Quantum free energy of scalar vibrations on the NbO net at T = 1/10

The infinite NbO net has sites A, B and C in each cell (r₁,r₂,r₃). The bonds are A–B, A–B(−1,−1,0), A–C, A–C(−1,0,−1), B–C(0,1,0), B–C(0,0,−1) and their translates, where a bare letter means cell 0. Each site has one displacement u, with mass 1. Bonds have energy ½κ(u − u′)², with κ = 1 on every bond. With ħ and Boltzmann's constant 1, bound W, the excess of the quantum over the classical free energy per mode.

Bounds are rounded outwards (lower ones down, upper ones up), and the gaps between them come from the printed numbers.

W is the mean of g = T ln(sinh y/y), y = 5√x, over the eigenvalues x = ω² of D, the matrix of force constants. As a sum of T ln(1 + x/ν²) over Matsubara frequencies ν, g(x) has derivatives of alternating sign. The largest absolute row sum of D is 8, so x ≤ 8.

Summing the squares in a row of Dᵏ gives the diagonal of D²ᵏ.
D²: 4² + 4×1² = 20; D⁴: 20² + 4×8² + 12×1² = 668; D⁶: 112² + 4×55² + 12×12² + 8×2² + 20×1² = 26424; D⁸: 668² + 4×368² + 8×108² + 4×106² + 8×32² + 20×16² + 2×4² + 16×3² + 4×2² + 28×1² = 1139708.

For k = 0, 1, …, the moments mₖ = ⟨xᵏ⟩ begin 1, 4, 20, 112, 668, 4144, 26424, 172064. The means of (8 − x)xᵏ begin 4, 12, 48, 228, 1200, 6728.

A Gauss, Radau or Lobatto rule replaces the spectrum by a few weighted nodes with the same moments up to order K, fixing none, one or both ends of x's range as nodes. The others are the roots of a polynomial that is orthogonal under the weight which vanishes at those ends. The rule integrates a Hermite interpolant of g, whose remainder has one sign, so rules with a node at 0 give lower bounds and the others upper bounds.
K = 1: Lobatto gives (1/2) g(0) + (1/2) g(8), so W ≥ 0.539.
   Gauss gives g(4), so W ≤ 0.701.
K = 2: Radau gives (1/5) g(0) + (4/5) g(5), so W ≥ 0.645.
   Radau gives (4/5) g(3) + (1/5) g(8) ≈ 0.465 + 0.216, so W ≤ 0.681.
K = 3: Lobatto gives (1/8) g(0) + (3/4) g(4) + (1/8) g(8) ≈ 0 + 0.525 + 0.135, so W ≥ 0.660.
   Gauss, from the roots of x² − 8x + 12, gives (1/2) g(2) + (1/2) g(6) ≈ 0.2211 + 0.4524, so W ≤ 0.674.
K = 4: Radau, from the roots of x² − 9x + 17, gives (1/17) g(0) + 0.535847 g((9 − √13)/2) + 0.40533 g((9 + √13)/2) ≈ 0 + 0.2900 + 0.3782, so W ≥ 0.6682.
   Radau, from the roots of x² − 7x + 9, gives 0.4053 g((7 − √13)/2) + 0.53585 g((7 + √13)/2) + (1/17) g(8) ≈ 0.1600 + 0.4489 + 0.0635, so W ≤ 0.6724.
K = 5: Lobatto, from the roots of x² − 8x + 13, gives (1/26) g(0) + 0.46154 g(4 − √3) + 0.46154 g(4 + √3) + (1/26) g(8) ≈ 0 + 0.2224 + 0.4059 + 0.0415, so W ≥ 0.6698.
   Gauss, from the roots of x³ − 12x² + 41x − 36, gives 0.285714 g(4 − √7) + (3/7) g(4) + 0.28571 g(4 + √7) ≈ 0.09613 + 0.30018 + 0.27543, so W ≤ 0.6718.
K = 6: Radau, from the roots of 9x³ − 121x² + 486x − 545, gives (13/545) g(0) + 0.3721361 g(1.873542) + 0.391379 g(4.71306) + 0.212632 g(6.85784) ≈ 0 + 0.157316 + 0.304377 + 0.208984, so W ≥ 0.67067.
   Radau, from the roots of 9x³ − 95x² + 278x − 207, gives 0.21263 g(1.1422) + 0.39138 g(3.2869) + 0.37214 g(6.1265) + (13/545) g(8) ≈ 0.06325 + 0.24138 + 0.34114 + 0.02576, so W ≤ 0.67153.

Gaps are relative to the last row's midpoint, W ≈ 0.671, and some odd K are skipped.
K | W ≥ | W ≤ | gap/W
6 | 0.67067 | 0.67153 | 0.13%
7 | 0.67095 | 0.67140 | 0.067%
8 | 0.67109 | 0.67133 | 0.036%
10 | 0.671208 | 0.671275 | 0.010%
12 | 0.671238 | 0.671260 | 0.0033%
14 | 0.6712473 | 0.6712544 | 0.0011%
16 | 0.6712502 | 0.6712527 | 0.00037%
These rules and 16 exact moments took 0.1 s. The Wigner–Kirkwood series begins 5/3 − 125/18 + 5000/81 − 521875/756 ≈ −633.9, with growing terms. At K = 8, knowing only x ≤ 16 gives W ≤ 0.67137, and having no ceiling W ≤ 0.67140, which multiply the gap by 1.2 and 1.3.

Doubling the mass of every B changes the moments to 1, 10/3, 44/3, 220/3, 1174/3, …, and K = 16 then gives 0.5895700 ≤ W′ ≤ 0.5895719. The reduced isotopic partition-function ratio r per B has ln r = 3(W − W′)/T, so 2.45034 ≤ ln r ≤ 2.45049, where Bigeleisen and Mayer's first-order formula gives 8.33.